Free fermions in disguise: an open chain of ten spins with multi-spin terms

Each site has a spin ½ with Pauli matrices X, Y, Z, and a string is a product of these. Enclose the lowest eigenvalue E₀ of
  (a) H = −X₁ − Z₁X₂ − 2Z₁Z₂X₃ − Z₁Z₂Z₃X₄ − Z₃Z₄X₅ − 2Z₄Z₅X₆ − Z₆X₇ − Z₇X₈ − Z₇Z₈X₉ − 2Z₈Z₉X₁₀
  (b) H = −X₁ − 2Z₁X₂ − 2Z₁Z₂X₃ − 3Z₁Z₂Z₃X₄ − 3Z₃Z₄X₅ − 2Z₄Z₅X₆ − Z₆X₇ − 2Z₇X₈ − 3Z₇Z₈X₉ − 2Z₈Z₉X₁₀
  (c) H = −X₁ − Z₁X₂ − Z₁Z₂X₃ − Z₁Z₂Z₃X₄ − Z₃Z₄X₅ − Z₄Z₅X₆ − Z₆X₇ − Z₇X₈ − Z₇Z₈X₉ − Z₈Z₉X₁₀

Bounds, including intermediate ones, are rounded outwards (lower ones down, upper ones up). Percentages come from the rounded numbers as printed.

(a) A sum Σ aP of mutually anticommuting strings squares to Σ a², so it is at least −√(Σ a²). Splitting the terms into such groups,
  −X₁ − Z₁X₂ − 2Z₁Z₂X₃ − Z₁Z₂Z₃X₄ ≥ −√(1 + 1 + 4 + 1) = −√7
  −2Z₄Z₅X₆ − Z₆X₇ ≥ −√(4 + 1) = −√5
  −Z₇X₈ − Z₇Z₈X₉ − 2Z₈Z₉X₁₀ ≥ −√(1 + 1 + 4) = −√6
  −Z₃Z₄X₅ ≥ −1
and E₀ ≥ −1 − √5 − √6 − √7 ≥ −8.3314.

Among earlier terms, the j-th anticommutes with just those from number k on, where k = 1, 1, 1, 3, 4, 6, 7, 7, 8 for j = 2 to 10. As k never falls, the anticommutation graph is a unit interval graph, with no claw and no chordless cycle beyond triangles. By the theorem of Fendley and of Elman, Chapman and Flammia, the levels are then all the sums Σ ±ε, where the 1/ε² are the roots of Q(u), the sum over commuting subsets of terms of Π(−u·coefficient²). Let Qⱼ be Q for the first j terms. A subset either omits the j-th term or omits its neighbours. From Q₀ = 1,
  Q₁ = Q₀ − uQ₀ = 1 − u
  Q₂ = Q₁ − uQ₀ = 1 − 2u
  Q₃ = Q₂ − 4uQ₀ = 1 − 6u
  Q₄ = Q₃ − uQ₀ = 1 − 7u
  Q₅ = Q₄ − uQ₂ = 1 − 8u + 2u²
  Q₆ = Q₅ − 4uQ₃ = 1 − 12u + 26u²
  Q₇ = Q₆ − uQ₅ = 1 − 13u + 34u² − 2u³
  Q₈ = Q₇ − uQ₆ = 1 − 14u + 46u² − 28u³
  Q₉ = Q₈ − uQ₆ = 1 − 15u + 58u² − 54u³
  Q₁₀ = Q₉ − 4uQ₇ = 1 − 19u + 110u² − 190u³ + 8u⁴
So x = ε² is a root of x⁴ − 19x³ + 110x² − 190x + 8:
  0.2 < ε < 0.21, where it goes from about 0.57 to −0.17
  1.74 < ε < 1.75, where it goes from about −2.2 to 0.033
  2.51 < ε < 2.52, where it goes from about 1.3 to −2.1
  3.09 < ε < 3.1, where it goes from about −5.4 to 7.2

Hence E₀ ≥ −0.21 − 1.75 − 2.52 − 3.1 = −7.58 and E₀ ≤ −7.540, with a gap of at least 0.4 to the next distinct level. Numerically (uncertified) E₀ ≈ −7.5659, so the first bound was 10% too low.

(b) Grouping the terms,
  −X₁ − 2Z₁X₂ − 2Z₁Z₂X₃ ≥ −√(1 + 4 + 4) = −3
  −3Z₁Z₂Z₃X₄ − 3Z₃Z₄X₅ − 2Z₄Z₅X₆ ≥ −√(9 + 9 + 4) = −√22
  −2Z₇X₈ − 3Z₇Z₈X₉ − 2Z₈Z₉X₁₀ ≥ −√(4 + 9 + 4) = −√17
  −Z₆X₇ ≥ −1
and E₀ ≥ −4 − √17 − √22 ≥ −12.8136.

From Q₀ = 1,
  Q₁ = Q₀ − uQ₀ = 1 − u
  Q₂ = Q₁ − 4uQ₀ = 1 − 5u
  Q₃ = Q₂ − 4uQ₀ = 1 − 9u
  Q₄ = Q₃ − 9uQ₀ = 1 − 18u
  Q₅ = Q₄ − 9uQ₂ = 1 − 27u + 45u²
  Q₆ = Q₅ − 4uQ₃ = 1 − 31u + 81u²
  Q₇ = Q₆ − uQ₅ = 1 − 32u + 108u² − 45u³
  Q₈ = Q₇ − 4uQ₆ = 1 − 36u + 232u² − 369u³
  Q₉ = Q₈ − 9uQ₆ = 1 − 45u + 511u² − 1098u³
  Q₁₀ = Q₉ − 4uQ₇ = 1 − 49u + 639u² − 1530u³ + 180u⁴
So x = ε² is a root of x⁴ − 49x³ + 639x² − 1530x + 180:
  0.35 < ε < 0.36, where it goes from about 2.1 to −7.7
  1.7 < ε < 1.71, where it goes from about −18 to 18
  4.19 < ε < 4.2, where it goes from about 124 to −108
  5.32 < ε < 5.33, where it goes from about −501 to 320

Hence E₀ ≥ −0.36 − 1.71 − 4.2 − 5.33 = −11.6 and E₀ ≤ −11.560, with a gap of at least 0.7 to the next distinct level. Numerically E₀ ≈ −11.5787, so the first bound was 11% too low.

(c) Grouping the terms,
  −X₁ − Z₁X₂ − Z₁Z₂X₃ − Z₁Z₂Z₃X₄ ≥ −√(1 + 1 + 1 + 1) = −2
  −Z₄Z₅X₆ − Z₆X₇ ≥ −√(1 + 1) = −√2
  −Z₇X₈ − Z₇Z₈X₉ − Z₈Z₉X₁₀ ≥ −√(1 + 1 + 1) = −√3
  −Z₃Z₄X₅ ≥ −1
and E₀ ≥ −3 − √2 − √3 ≥ −6.1463.

From Q₀ = 1,
  Q₁ = Q₀ − uQ₀ = 1 − u
  Q₂ = Q₁ − uQ₀ = 1 − 2u
  Q₃ = Q₂ − uQ₀ = 1 − 3u
  Q₄ = Q₃ − uQ₀ = 1 − 4u
  Q₅ = Q₄ − uQ₂ = 1 − 5u + 2u²
  Q₆ = Q₅ − uQ₃ = 1 − 6u + 5u²
  Q₇ = Q₆ − uQ₅ = 1 − 7u + 10u² − 2u³
  Q₈ = Q₇ − uQ₆ = 1 − 8u + 16u² − 7u³
  Q₉ = Q₈ − uQ₆ = 1 − 9u + 22u² − 12u³
  Q₁₀ = Q₉ − uQ₇ = 1 − 10u + 29u² − 22u³ + 2u⁴
So x = ε² is a root of x⁴ − 10x³ + 29x² − 22x + 2 = (x − 1)(x³ − 9x² + 20x − 2):
  0.32 < ε < 0.33, where x³ − 9x² + 20x − 2 goes from about −0.045 to 0.073
  1.89 < ε < 1.9, where it goes from about 0.18 to −0.043
  2.3 < ε < 2.31, where it goes from about −0.021 to 0.40
  ε² = 1, so ε = 1

Hence E₀ ≥ −0.33 − 1 − 1.9 − 2.31 = −5.54 and E₀ ≤ −5.510, with a gap of at least 0.64 to the next distinct level. Numerically E₀ ≈ −5.5225, so the first bound was 11% too low.